A one-dimensional complex A₃BC with contact forces

The real line holds three bosons A of mass 2 and charge −1, one particle B of mass 3 and charge −1 and one particle C of mass 3 and charge 6. H = Σpᵢ²/2mᵢ + Σgᵢⱼδ(xᵢ − xⱼ) over ten pairs (ħ = 1), with the charges' products g(AA) = 1, g(AB) = 1, g(AC) = −6 and g(BC) = −6. Is A₃BC stable, and where is the bottom E of its spectrum?

Decimal bounds, including those on the margin of stability, are rounded outwards (lower ones down, upper ones up). Percentages come from the printed bounds.

A pair of reduced mass μ has the cusp exp(−κ|x|), with κ = −μg: κ(AA) = −1 × 1 = −1, κ(AB) = −1 × 6/5 = −6/5, κ(AC) = 6 × 6/5 = 36/5 and κ(BC) = 6 × 3/2 = 9. So AC is bound at −½ × 36/5 × 6 = −108/5 and BC is bound at −½ × 9 × 6 = −27.

Hall–Post: the internal kinetic energy is the sum of the pairs' relative ones with weights (mᵢ + mⱼ)/12, and each weight divides that pair's energy. Dropping the AA and AB repulsion leaves E ≥ −3 × (108/5)/(5/12) − 27/(1/2) = −5238/25 = −209.5200.

Barta: E is at least the least Hψ/ψ of any positive ψ. The product ψ of the ten cusps cancels every δ, and decays in each gap at the rate a = Σκ of the pairs spanning it. With vᵢ = −∂ᵢ ln ψ/mᵢ, the ten orderings up to reflection have
ordering | a | v | Hψ/ψ = −Σ½mv² | probability, rounded to sum to 1
AAABC | 4, 10, 18, 153/5 | −2, −3, −4, −21/5, 51/5 | −5288/25 | 0.0217
AAACB | 4, 10, 18, 27/5 | −2, −3, −4, 21/5, 9/5 | −1508/25 | 0.1230
AABAC | 4, 10, 101/5, 153/5 | −2, −3, −17/5, −26/5, 51/5 | −5336/25 | 0.0194
AABCA | 4, 10, 101/5, 4 | −2, −3, −17/5, 27/5, 2 | −1952/25 | 0.1480
AACAB | 4, 10, 59/5, 27/5 | −2, −3, −3/5, 16/5, 9/5 | −716/25 | 0.1877
AACBA | 4, 10, 59/5, 4 | −2, −3, −3/5, 13/5, 2 | −692/25 | 0.2534
ABAAC | 4, 59/5, 101/5, 153/5 | −2, −13/5, −21/5, −26/5, 51/5 | −5372/25 | 0.0164
ABACA | 4, 59/5, 101/5, 4 | −2, −13/5, −21/5, 27/5, 2 | −1988/25 | 0.1254
ACAAB | 4, 101/5, 59/5, 27/5 | −2, −27/5, 21/5, 16/5, 9/5 | −2012/25 | 0.0929
BAAAC | 27/5, 59/5, 101/5, 153/5 | −9/5, −16/5, −21/5, −26/5, 51/5 | −5396/25 | 0.0121
The least value, in BAAAC, proves E ≥ −5396/25 = −215.8400. The probabilities go as 1/Πa, and averaging with their unrounded values gives E ≤ −63.6825.

The v need not be a gradient. Squaring ∂ᵢ + mᵢvᵢ proves E ≥ −max Σ½mv² whenever the separation speeds of two neighbours, before and after their exchange, add up to at least −2g: −2 for AA, −2 for AB, 12 for AC and 12 for BC. The optimum rounds to this, with v reversed and negated in mirror images.
ordering | v | Σ½mv²
AAABC | −0.74, −1.74, −2.74, −2.78, 6.27 | 81.64475
AAACB | −2.49, −3.49, −4.49, 2.01, 4.96 | 81.50285
AABAC | −0.61, −1.61, −2.01, −3.97, 6.15 | 81.519
AABCA | −2.24, −3.24, −3.47, 3.53, 5.41 | 81.536
AACAB | −3.97, −4.97, −0.64, 4.86, 3.36 | 81.6302
AACBA | −3.95, −4.95, −0.78, 4.22, 3.72 | 81.5686
ABAAC | −0.56, −1.26, −2.86, −3.86, 6.1 | 81.5892
ABACA | −2.1, −2.66, −4.43, 3.4, 5.44 | 81.5819
ACAAB | −5.46, −3.35, 4.32, 3.32, 1.88 | 81.63175
BAAAC | −0.5, −1.8, −2.8, −3.8, 6.09 | 81.52715
In AACBA, for instance, AA has 2 × (−1) = −2, AC has 4.17 + 7.83 = 12 with ACABA, CB has 5 + 7 = 12 with AABCA and BA has −0.5 − 1.5 = −2 with AACAB. Hence E ≥ −81.64475.

For an upper bound, let the rate in a gap depend freely on the two groups that it separates: a = 6.6 for A–A₂BC, 9.1 for B–A₃C, 24.4 for C–A₃B, 13.3 for A₂–ABC, 15.3 for AB–A₂C, 20.4 for AC–A₂B and 19.1 for BC–A₃.
ordering | probability, rounded to sum to 1 | v | Σ½mv² | contacts Σga
AAABC | 0.0442 | −3.3, −3.35, −2.9, −53/30, 122/15 | 134.4 | 6.6 + 13.3 + 19.1 − 146.4 = −107.4
AAACB | 0.1184 | −3.3, −3.35, −2.9, 10/3, 91/30 | 60.99 | 6.6 + 13.3 − 114.6 − 54.6 = −149.3
AABAC | 0.0414 | −3.3, −3.35, −71/30, −2, 122/15 | 133.7 | 6.6 + 13.3 + 20.4 − 146.4 = −106.1
AABCA | 0.1529 | −3.3, −3.35, −71/30, 4.6, 3.3 | 73.14 | 6.6 + 13.3 − 122.4 − 39.6 = −142.1
AACAB | 0.1479 | −3.3, −3.35, −2/3, 3.1, 91/30 | 46.19 | 6.6 − 79.8 − 91.8 + 9.1 = −155.9
AACBA | 0.2039 | −3.3, −3.35, −2/3, 2.9, 3.3 | 46.28 | 6.6 − 79.8 − 91.8 + 6.6 = −158.4
ABAAC | 0.0359 | −3.3, −2.9, −2.55, −2, 122/15 | 133.2 | 6.6 + 15.3 + 20.4 − 146.4 = −104.1
ABACA | 0.1329 | −3.3, −2.9, −2.55, 4.6, 3.3 | 72.64 | 6.6 + 15.3 − 122.4 − 39.6 = −140.1
ACAAB | 0.0964 | −3.3, −4.6, 2.55, 3.1, 91/30 | 72.54 | −39.6 − 122.4 + 15.3 + 9.1 = −137.6
BAAAC | 0.0261 | −91/30, −3.1, −2.55, −2, 122/15 | 133.1 | 9.1 + 15.3 + 20.4 − 146.4 = −101.6
The unrounded entries give E ≤ −71.1163, and sums of 3, 8 and 24 such functions, with identical particles told apart and then symmetrized, give −72.9141, −73.8658 and −74.1796 (3.7 s).

Against E ≤ −74.1796, relative gaps are 182% for Hall–Post, 191% for Barta and 10% for the unrounded v, whose bound is −81.5729 (0.12 s). Dropping the AA repulsion lowers that to −90.876. Dropping the AB repulsion lowers that to −92.057. Uncertified, the optimum's multipliers (and the trial state) give probability 0.146 (0.184) to AACBA, 0.137 (0.150) to AABCA and 0.108 (0.134) to AACAB, the trial state's three likeliest orderings, while ⟨δ⟩ is 2.59 (3.20) for AA, 2.94 (3.72) for AB, 7.01 (6.56) for AC and 8.93 (8.53) for BC.

The same bound on the fragments gives thresholds of at least −65.6926 for A + A₂BC, at least −59.7388 for B + A₃C, at least −47.5069 for A₂ + ABC, at least −41.7059 for AB + A₂C, −27 for BC + A₃, −108/5 for AC + A₂B and 0 for C + A₃B. So A₃BC is stable, by at least 8.4870, or about 11% of |E|.